The Neumann gap of a polyomino of 26 squares

· · A B C · · ·
· · D E F · · ·
· G H I J K L ·
M N · O P Q R S
T U V W X · · ·
Y · · Z · · · ·

With ∂ψ/∂n = 0 on the boundary of these 26 unit squares, the continuum −∇² has λ₁ = 0. Bound λ₂. Where does the comparison with a graph lose?

Bounds are rounded outwards (lower ones down, upper ones up). Widths come from the printed bounds.

Let m be the mean of ψ on a square. Over adjacent pairs, Σ(m − m′)² ≤ ∫|∇ψ|², and the variance within the squares is at most ∫|∇ψ|²/π². Adding the variances between and within them gives 1/λ₂ ≤ 1/a + 1/π², where a is the gap of the squares' graph Laplacian.

Dropping AD, CF, DH, FJ, OP, PQ, QR, TU, UV and WX leaves a tree. Join every pair of squares by its path. By Cauchy–Schwarz, 26/a is at most the largest total length of the paths through one link.

link | smaller side | sizes | each side's summed distances to it | total length
HI | GHMNTUY | 7, 19 | 18, 45 | 7×19 + 19×18 + 7×45 = 790
IJ | JKLPQRSX | 8, 18 | 15, 47 | 8×18 + 18×15 + 8×47 = 790
GH | GMNTUY | 6, 20 | 12, 64 | 6×20 + 20×12 + 6×64 = 744
GN | MNTUY | 5, 21 | 7, 84 | 5×21 + 21×7 + 5×84 = 672
EI | ABCDEF | 6, 20 | 7, 57 | 6×20 + 20×7 + 6×57 = 602
JK | KLQRS | 5, 21 | 7, 68 | 5×21 + 21×7 + 5×68 = 592
MN | MTY | 3, 23 | 3, 106 | 3×23 + 23×3 + 3×106 = 456
IO | OVWZ | 4, 22 | 5, 61 | 4×22 + 22×5 + 4×61 = 442
KL | LRS | 3, 23 | 3, 90 | 3×23 + 23×3 + 3×90 = 408
OW | VWZ | 3, 23 | 2, 83 | 3×23 + 23×2 + 3×83 = 364
BE | ABC | 3, 23 | 2, 79 | 3×23 + 23×2 + 3×79 = 352
MT | TY | 2, 24 | 1, 129 | 2×24 + 24×1 + 2×129 = 330
LR | RS | 2, 24 | 1, 113 | 2×24 + 24×1 + 2×113 = 298
JP | PX | 2, 24 | 1, 77 | 2×24 + 24×1 + 2×77 = 226
TY | Y | 1, 25 | 0, 153 | 25 + 153 = 178
RS | S | 1, 25 | 0, 137 | 25 + 137 = 162
NU | U | 1, 25 | 0, 111 | 25 + 111 = 136
VW | V | 1, 25 | 0, 107 | 25 + 107 = 132
WZ | Z | 1, 25 | 0, 107 | 25 + 107 = 132
AB | A | 1, 25 | 0, 103 | 25 + 103 = 128
BC | C | 1, 25 | 0, 103 | 25 + 103 = 128
PX | X | 1, 25 | 0, 101 | 25 + 101 = 126
KQ | Q | 1, 25 | 0, 95 | 25 + 95 = 120
DE | D | 1, 25 | 0, 83 | 25 + 83 = 108
EF | F | 1, 25 | 0, 83 | 25 + 83 = 108

So a ≥ 13/395 and λ₂ ≥ 0.0328. The full Laplacian has the diagonal (2, 3, 2, 3, 4, 3, 2, 3, 4, 4, 3, 2, 2, 3, 3, 4, 3, 3, 1, 3, 3, 2, 4, 2, 1, 1). With 0.137 taken off it, the pivots are 1.86, 2.33, 1.43, 2.17, 2.52, 1.38, 1.86, 1.60, 2.02, 1.72, 2.28, 1.42, 1.86, 1.32, 1.62, 1.01, −0.827, 7.07, 0.722, 2.17, 1.53, 1.21, 3.05, 1.69, 0.0072, 0.310. Only Q's is negative, so a > 0.137 and λ₂ ≥ 0.135. From above, try a bilinear ψ with these corner values:

  ·   ·  −2  −3  −4  −5   ·   ·   ·
  ·   ·  −1  −2  −4  −5   ·   ·   ·
  ·  10   5   0  −4  −8 −15 −17   ·
 18  14   9   0  −4  −9 −15 −18 −21
 19  17  13   3  −2  −7 −15 −19 −21
 22  20  12   4   0  −3   ·   ·   ·
 23  23   ·   2   3   ·   ·   ·   ·

Summed from A to Z, ∫|∇ψ|² = (12 + 16 + 6 + 166 + 64 + 60 + 246 + 334 + 96 + 124 + 256 + 40 + 82 + 196 + 160 + 174 + 304 + 76 + 40 + 78 + 238 + 490 + 136 + 154 + 34 + 40)/6 = 1811/3, ∫ψ² = (150 + 388 + 732 + 88 + 256 + 1020 + 3372 + 604 + 192 + 1468 + 5098 + 9526 + 10444 + 6418 + 100 + 1176 + 4912 + 10138 + 14062 + 13728 + 8764 + 2548 + 124 + 400 + 17440 + 196)/36 = 28336/9 and ∫ψ = 5/4. Without its mean, ψ gives λ₂ ≤ 0.192. On triangles of diameter h, Crouzeix–Raviart elements with Liu's correction, and conforming linear ones, give these lower and upper bounds:

h | edges | lower | upper | width/upper | time
1 | 173 | 0.152 | 0.193 | 21% | 10 ms
1/2 | 658 | 0.162 | 0.179 | 9.5% | 30 ms
1/4 | 2564 | 0.1673 | 0.1736 | 3.6% | 70 ms
1/8 | 10120 | 0.1691 | 0.1716 | 1.5% | 0.5 s (also bounding λ₃ to λ₆)

Test each step on an accurate normalized trial state, of energy 0.1703 (uncertified). Its Σ(m − m′)² is 0.1406, which is 83% of that energy. Its means carry 98.7% of the norm, and their Rayleigh quotient on the graph is 0.142, against a ≈ 0.138. The largest jumps in m are 0.13 at VW, 0.13 at UV, 0.12 at GH and 0.10 at PQ.